Weighted cluster bounds for the ionic Hubbard model on the square lattice with flux π at n = 1

Spin-½ electrons move on an infinite two-dimensional lattice with sites A, B, C and D in each cell. Each cell's bonds, with the far end's cell offset in brackets, are A–B, A–C, C–D, B–A(1,0), D–C(1,0), C–A(0,1), with t = 1; B–D, D–B(0,1), with t = −1. Each site has four bonds.

  H = −Σ_bonds t T_ij + Σ_sites [(U/2) q_i² + ε q_i],

with T_ij = Σ_σ (c†_iσ c_jσ + h.c.) and q_i = n_i − 1. Here U = 8; ε = −3 on A and D; ε = 3 on B and C. There is n = 1 electron per site, and e is the ground-state energy per site. How well do clusters of 2 to 8 sites, and stars, bound e from below?

Bounds are rounded outwards (lower ones down, upper ones up), and levels are rounded down unless marked “about”. Unless stated otherwise, gaps and percentages come from the printed numbers.

Single bonds. Sharing each site's terms equally among its bonds writes H as a sum of two-site operators h.
  8 per cell (1 = A, 2 = B): h = −T_12 + (q_1² + q_2²) − 0.75 q_1 + 0.75 q_2. Its covalent and two ionic singlets form [[0, −√2, −√2], [−√2, 0.5, 0], [−√2, 0, 3.5]]. With N = 0 to 4 electrons the lowest levels are 2, −0.25, −1.4374, −0.25 and 2.
A bond holds N = 2 on average, and that level lies on the levels' lower convex hull, so e ≥ 2 × [−1.4374] = −2.8748.

Stars. Give each site its own terms and half of each of its bonds. Its neighbours then enter through a single orbital 2, with hopping ½√(Σt²).
  A and D: Σt² = 4 × 1², so h = −T_12 + 4 q_1² − 3 q_1, with lowest levels 7, 3.5 − 0.5√53 ≥ −0.1401, −1.1676, 0.5 − 0.5√5 ≥ −0.6181 and 1 for N = 0 to 4.
  B and C: Σt² = 4 × 1², so h = −T_12 + 4 q_1² + 3 q_1, with lowest levels 1, 0.5 − 0.5√5 ≥ −0.6181, −1.1676, 3.5 − 0.5√53 ≥ −0.1401 and 7 for N = 0 to 4.
So e ≥ [2 × (−1.1676) + 2 × (−1.1676)]/4 = −1.1676.

Upper bounds come from trial states. Uncorrelated sites, filled at random so as to minimize just the on-site terms, have energy 0. A Hartree–Fock state (local spins up to 0.32, hardly any net spin) gives e ≤ −0.7942. Separate strips holding 7/8 of the bonds, in matrix-product states of bond dimension 120, give e ≤ −0.8760. A gap is the distance from a lower bound to −0.8760, relative to the energy 0.8760 gained over the uncorrelated sites.

Anderson's clusters. Averaging a ground state over the lattice's symmetries keeps its energy and gives equivalent terms equal means. The equivalent sites are A ~ D and B ~ C. Symmetries may change signs of c, so within a type a hopping on a bond of opposite t counts with a minus sign. So if a cluster operator h has the same total coefficient, for each type of term, as one cell of H − μ Σ q_i, then 4e = ⟨h⟩, which is at least the lowest level λ of h over all sectors of particle number and Sᶻ. Each bound has its own best μ, and a cluster's means refer to a mixture of the lowest states of h with the right density. The table gives the lower bound on e when each total is shared equally, and when the shares are optimized. Sites are named by position, so B10 is site B of cell (1,0).
row | sites | shape | bonds | largest sector | equal weights | optimized | gap | seconds
(a) | A00 B00 C00 | path | 2 | 9 | −1.8312 | −1.8312 | 109% | <0.1
(b) | A00 B00 C00 D00 | 4-ring | 4 | 36 | −1.7811 | −1.7811 | 103% | <0.1
(c) | A00 B00 D00 A10 | star | 3 | 36 | −1.4065 | −1.4065 | 61% | <0.1
(d) | A00 B00 C00 D00 A01 | 4-ring, one dangling site | 5 | 100 | −1.5381 | −1.3949 | 59% | 0.2
(e) | B00 C00 D00 B01 C10 | star | 4 | 100 | −1.1688 | −1.1688 | 33% | 0.1
(f) | A00 B00 C00 D00 A01 B01 | two 4-rings | 7 | 400 | −1.5424 | −1.3496 | 54% | 0.4
(g) | A00 B00 C00 D00 B01 C10 | 4-ring, two dangling sites | 6 | 400 | −1.3715 | −1.1589 | 32% | 0.7
(h) | A00 B00 C00 D00 A01 B01 C10 | two 4-rings, one dangling site | 8 | 1225 | −1.4116 | −1.1510 | 31% | 1
(i) | B00 C00 D00 A01 B01 D01 C10 A11 | two 4-rings, two dangling sites | 9 | 4900 | −1.3932 | −1.1055 | 26% | 12
With equal weights (d), (f), (g), (h) and (i) each lose to some smaller cluster. Optimized, (g) with 6 sites beats every equal-weight row. At equal size, optimized (c) beats (b), (e) beats (d) and (g) beats (f) despite having fewer bonds.

Number the sites as listed, from 1. Row (d) has bonds 12 13 24 34 35. Its optimized weights, at μ = −0.01, round to
  h = −0.17 T_12 − 2.58 T_13 + 0.18 T_24 − 2.58 T_34 − 2.49 T_35 + 2.95 q_1² + 2.96 q_4² + 2.09 q_5² − 0.18 q_2² + 8.18 q_3² − 2.07 q_1 − 2.07 q_4 − 1.84 q_5 + 0.02 q_2 + 6 q_3.
With 0, 1, 2, … electrons the lowest levels are about 15.96, 7.90, 1.34, −2.75, −5.541, −5.580, −5.581, −5.53, −5.00, 0.54, 16.04. The proved minimum gives e ≥ −5.5810/4 ≥ −1.3953. A separate certificate, not shown, has less rounded coefficients, and its own minimum over all particle numbers gives −1.3949.

Row (f) has bonds 12 13 24 34 35 46 56. Its optimized weights, at μ = 0.02, round to
  h = −2.65(T_13 + T_35)/2 + 2.64(T_24 + T_46)/2 − 2.71 T_34 + 1.16(q_1² + q_5²)/2 + 6.84 q_4² + 1.16(q_2² + q_6²)/2 + 6.84 q_3² − 0.94(q_1 + q_5)/2 − 5.1 q_4 + 0.88(q_2 + q_6)/2 + 5.08 q_3.
The levels are about 16.08, 3.19, −1.85, −3.41, −4.76, −5.363, −5.398, −5.394, −4.82, −3.50, −1.97, 3.05, 15.92. The proved minimum gives e ≥ −5.3985/4 ≥ −1.3497. A separate certificate with less rounded coefficients gives −1.3496.

Row (g) has bonds 12 13 24 34 45 46. Its optimized weights, at μ = −0.36, round to
  h = −0.06 T_12 − 0.06 T_13 + 1.98 T_24 − 1.98 T_34 + 1.96 T_45 − 1.96 T_46 − 0.01 q_1² + 8.01 q_4² + 2.08 q_2² + 2.08 q_3² + 1.92 q_5² + 1.92 q_6² + 0.01 q_1 − 5.29 q_4 + 1.72 q_2 + 1.72 q_3 + 1.64 q_5 + 1.64 q_6.
The levels are about 14.56, 0.16, −4.39, −4.56, −4.633, −4.635, −4.637, −4.56, −2.11, 1.21, 4.62, 10.27, 17.44. The proved minimum gives e ≥ −4.6375/4 ≥ −1.1594. A separate certificate with less rounded coefficients gives −1.1589.

Row (h) has bonds 12 13 24 34 35 46 47 56. In its certificate, at μ = −0.19, h is the sum over rows of the coefficient times the average of the operators.
operators | equal share | mean at equal shares (uncertified) | optimized coefficient, rounded
T_ij, total −8:
  T_12, T_56 | 1/4 | 1.31 | −0.05
  T_13, T_35 | 1/4 | 0.96 | −0.34
  −T_24, −T_46 | 1/4 | 0.87 | −3.72
  T_34 | 1/8 | 0.93 | −2.04
  T_47 | 1/8 | 0.77 | −1.85
q_i² on A and D, total 8:
  q_1², q_5² | 2/3 | 0.36 | −0.04
  q_4² | 1/3 | 0.40 | 8.04
q_i² on B and C, total 8:
  q_2², q_6² | 1/2 | 0.38 | 3.52
  q_3² | 1/4 | 0.41 | 2.83
  q_7² | 1/4 | 0.28 | 1.65
q_i on A and D, total −5.62:
  q_1, q_5 | 2/3 | 0.30 | 0
  q_4 | 1/3 | 0.29 | −5.62
q_i on B and C, total 6.38:
  q_2, q_6 | 1/2 | −0.31 | 2.87
  q_3 | 1/4 | −0.31 | 2.08
  q_7 | 1/4 | −0.25 | 1.43
The levels are about 15.24, 0.56, −3.99, −4.42, −4.53, −4.608, −4.606, −4.608, −4.602, −4.45, −2.20, 0.61, 4.14, 9.72, 16.76. The proved minimum gives e ≥ −4.6083/4 ≥ −1.1521. A separate certificate with less rounded coefficients gives −1.1510. Equal weights let ⟨T_12⟩ exceed ⟨T_47⟩ by 0.54, and the optimum brings both to about 0.84.

Reweighting (h) gains 0.2606, or 49% of its gap at equal weights. By the unrounded bounds of separate runs, reweighting only T_ij gives 43% of that gain, only q_i² gives 4% and only q_i gives 1%. Reweighting all but T_ij gives 10%, all but q_i² gives 44% and all but q_i gives 58%.

The gap 0.2750 of (h) splits among the terms of H by the difference of their uncertified means (each T as on the first bond of its type):
term | coefficient per site | mean in the bound | in the best trial state | part of the gap
T_ij | −2 | 0.84322 | 0.69522 | 0.296
q_i² on A and D | 2 | 0.35866 | 0.36742 | 0.018
q_i² on B and C | 2 | 0.32187 | 0.36744 | 0.091
q_i on A and D | −1.5 | 0.27519 | 0.31844 | −0.065
q_i on B and C | 1.5 | −0.27519 | −0.31844 | −0.065

Result: −1.1055 ≤ e ≤ −0.8760, a gap of 26%. The lower bound comes from row (i), by a separate certificate that is not shown. The best mean-field energy found, −0.7942, is too high by 0.0818 to 0.3113.